Exactly solvable pieces for the SU(3) Heisenberg model on a bond-depleted triangular lattice, J = (2/3, 3/4, 1, 1/2)

SU(3) spins, each with three colours, sit on an infinite triangular lattice with 2/9 of its bonds removed. Its 2D cell has three sites (A1, A2, B), and A1(1,0) is A1 shifted by (1,0) cells. Each cell's seven bonds form four symmetry classes:
class 1, J₁ = 2/3: A1–A1(1,0), A2–A2(1,0) (making chains)
class 2, J₂ = 3/4: B–B(1,0) (making chains)
class 3, J₃ = 1: A1–A2, A1–A2(−1,0) (making chains)
class 4, J₄ = 1/2: A1–B, A2–B(0,1) (making three-site paths)
H = Σ J Pᵢⱼ counts each bond once, and Pᵢⱼ swaps two sites' colours. Bound the ground-state energy per site, e.

Decimal bounds are rounded outwards (lower ones down, upper ones up). Gaps and percentages come from the printed numbers.

Let pₖ be the mean of ⟨P⟩ over class k. The classes have 2/3, 1/3, 2/3 and 2/3 bonds per site, so e = (4/9)p₁ + (1/4)p₂ + (2/3)p₃ + (1/3)p₄. An operator inequality on a small piece, averaged over its symmetry copies, constrains p₁, p₂, p₃ and p₄ in any state. Minimizing e under such constraints gives a lower bound. A piece's sites are numbered as listed. The sum C of all swaps within a set equals Σ (column − row) over the boxes of its Young diagram, which has at most three rows, and subsets' diagrams combine by the Littlewood–Richardson rule. Diagrams are given by row lengths, in the order of the C terms.

Single bonds allow −1 ≤ p₁, p₂, p₃, p₄ ≤ 1, so e ≥ −61/36, with the optimum p = (−1, −1, −1, −1).

Stars.
(a) On the three-arm star {A1, A2, B, A2(−1,0)}, P₁₂+P₁₃+P₁₄ = C(1…4) − C(2…4) has minimum −2, at [2,1,1] [2,1] (C = −2, 0), and next −1, at [3,1] [3] (C = 2, 3). Its bonds 1–2, 1–4 (class 3) and 1–3 (class 4) give 2p₃ + p₄ ≥ −2, which the last optimum's −3 violates.
(b) The three-arm star {B, A1, B(1,0), B(−1,0)} has the levels of (a). Its bonds 1–3, 1–4 (class 2) and 1–2 (class 4) give 2p₂ + p₄ ≥ −2, which the last optimum's −3 violates.
(c) On the four-arm star {A1, A2, A1(1,0), A1(−1,0), A2(−1,0)}, P₁₂+P₁₃+P₁₄+P₁₅ = C(1…5) − C(2…5) has minimum −2, at [2,2,1] [2,2] (C = −2, 0) and [3,1,1] [3,1] (C = 0, 2), and next −1, at [4,1] [4] (C = 5, 6). Its bonds 1–3, 1–4 (class 1) and 1–2, 1–5 (class 3) give 2p₁ + 2p₃ ≥ −2, which the last optimum's −4 violates.
(d) The four-arm star {B, A1, A2(0,−1), B(1,0), B(−1,0)} has the levels of (c). Its bonds 1–4, 1–5 (class 2) and 1–2, 1–3 (class 4) give 2p₂ + 2p₄ ≥ −2, which the last optimum's −4 violates.
By (a), (b), (c) and (d), e = (1/9)(2p₃ + p₄) + (1/36)(2p₂ + p₄) + (2/9)(2p₁ + 2p₃) + (7/72)(2p₂ + 2p₄) ≥ −2/9 − 1/18 − 4/9 − 7/36 = −11/12, now at p = (0, −1, −1, 0).

Simplices gain nothing, as p = (0, −1, −1, 0) still satisfies the one inequality kept for these pieces: p₁ + 2p₃ ≥ −3, from equal weights on the triangle {A1, A2, A2(−1,0)}.

Complete multipartite pieces gain nothing, as p = (0, −1, −1, 0) still satisfies both inequalities kept for these pieces: 2p₁ + 2p₃ ≥ −2, from equal weights on the square {A1, A2, A1(1,0), A2(−1,0)} (opposite corners first); and p₁ + p₂ + 2p₄ ≥ −2, from equal weights on the square {A1, B(1,0), B, A1(1,0)} (opposite corners first).

Pieces with weighted inner bonds.
(e) On the triangle {A1, A2, A2(−1,0)}, 2(P₁₂+P₁₃) − P₂₃ = 2C(1…3) − 3C(2,3) has minimum −3, at [1³] [1,1] (C = −3, −1) and [2,1] [2] (C = 0, 1), and next 3, for example at [2,1] [1,1] (C = 0, −1). Its bonds 2–3 (class 1) and 1–2, 1–3 (class 3), counted with their weights, give −p₁ + 4p₃ ≥ −3, which the last optimum's −4 violates.
The new optimum also rests on a piece of an earlier kind.
(f) On the five-arm star {A1, A2, B, A1(1,0), A1(−1,0), A2(−1,0)}, P₁₂+P₁₃+P₁₄+P₁₅+P₁₆ = C(1…6) − C(2…6) has minimum −2, at [3,2,1] [3,2] (C = 0, 2) and [4,1,1] [4,1] (C = 3, 5), and next −1, for example at [2³] [2,2,1] (C = −3, −2). Its bonds 1–4, 1–5 (class 1), 1–2, 1–6 (class 3) and 1–3 (class 4) give 2p₁ + 2p₃ + p₄ ≥ −2, which the last optimum's −2 just meets.
By (c), (d), (f) and (e), e = (29/180)(2p₁ + 2p₃) + (1/8)(2p₂ + 2p₄) + (1/12)(2p₁ + 2p₃ + p₄) + (2/45)(−p₁ + 4p₃) ≥ −29/90 − 1/4 − 1/6 − 2/15 = −157/180, now at p = (−1/5, −1, −4/5, 0).

Trial states give upper bounds.
A group of n sites, antisymmetrized in n colours, has P = −1 inside. Between groups of n and m sites with s colours in common, ⟨P⟩ = s/(nm).
Colour {A1, A1(−1,0), A2(−1,0)} with 1,2,3, {A2, A1(1,0), A2(1,0)} with 1,2,3 and {B, B(1,0), B(−1,0)} with 1,2,3, and repeat by (3,0) and (1,−1). Then p₁ = (2 × (−1) + 4 × 1/3)/6 = −1/9, p₂ = (2 × (−1) + 1/3)/3 = −5/9, p₃ = (4 × (−1) + 2 × 1/3)/6 = −5/9 and p₄ = 1/3, so e ≤ −145/324 < −0.4475.
Random colours have e = 61/108, and the trial state gains 82/81 on that.

Each row keeps the pieces above it, except in the last column. Gaps run from the exact fractions above to the −145/324 of the trial state, relative to that gain.
pieces added | inequalities kept for these pieces (the strongest for each left side) | e ≥ | gap | e ≥ from these and single bonds
single bonds | 8 | −1.6945 | 123% | −1.6945
stars | 18 | −0.9167 | 46% | −0.9167
simplices | 1 | −0.9167 | 46% | −1.6945
complete multipartite pieces | 2 | −0.9167 | 46% | −1.0834
pieces with weighted inner bonds | 22 | −0.8723 | 42% | −1.0834
The last column also rests on:
  3p₁ + 4p₃ + p₄ ≥ −4, from weights 2 (3–4, 3–5) and 1 (1–2, 1–3, 1–4, 1–5) on the 5-site piece {A1, B, A2, A1(1,0), A2(−1,0)}
  for complete multipartite pieces, e = (1/12)p₂ + (7/18)p₃ + (5/36)(2p₁ + 2p₃) + (1/6)(p₁ + p₂ + 2p₄) ≥ −1/12 − 7/18 − 5/18 − 1/3 = −13/12
  for pieces with weighted inner bonds, e = (1/4)p₂ + (13/72)p₄ + (1/72)(−p₁ + 4p₃) + (11/72)(3p₁ + 4p₃ + p₄) ≥ −1/4 − 13/72 − 1/24 − 11/18 = −13/12
Of the inequalities kept in all rows together, 33 aren't printed above, as no bound in the table needs them.

So −0.8723 ≤ e ≤ −0.4475. The trial state leaves slack 2/3 in (c), 14/9 in (d), 1 in (f) and 8/9 in (e). Multiplied by 29/180, 1/8, 1/12 and 2/45, that is 25%, 46%, 20% and 9% of the gap of 172/405. With e ≤ −145/324, single bonds and the lettered inequalities force p₁ ≤ 0.605; p₂ ≤ 0.877; −0.800 ≤ p₃ ≤ 0.494.

With unweighted pieces alone, the bound depends on the number of colours as follows:
colours | inequalities that decide | e ≥
2 | 2p₄ ≥ −1 (two-arm star); 2p₁ + p₄ ≥ −1 (three-arm star); 2p₂ + 2p₄ ≥ −1 (four-arm star); p₁ + 2p₃ ≥ 0 (triangle) | −7/36
3 | 2p₃ + p₄ ≥ −2 (three-arm star); 2p₂ + p₄ ≥ −2 (three-arm star); 2p₁ + 2p₃ ≥ −2 (four-arm star); 2p₂ + 2p₄ ≥ −2 (four-arm star) | −11/12
4 | p₂ ≥ −1 (bond); p₃ ≥ −1 (bond); 2p₂ + 2p₄ ≥ −3 (four-arm star); 2p₁ + 2p₃ + p₄ ≥ −3 (five-arm star) | −43/36
5 | p₂ ≥ −1 (bond); p₃ ≥ −1 (bond); p₄ ≥ −1 (bond); 2p₁ + 2p₃ + p₄ ≥ −4 (five-arm star) | −53/36
6 or 8 | p₁ ≥ −1 (bond); p₂ ≥ −1 (bond); p₃ ≥ −1 (bond); p₄ ≥ −1 (bond) | −61/36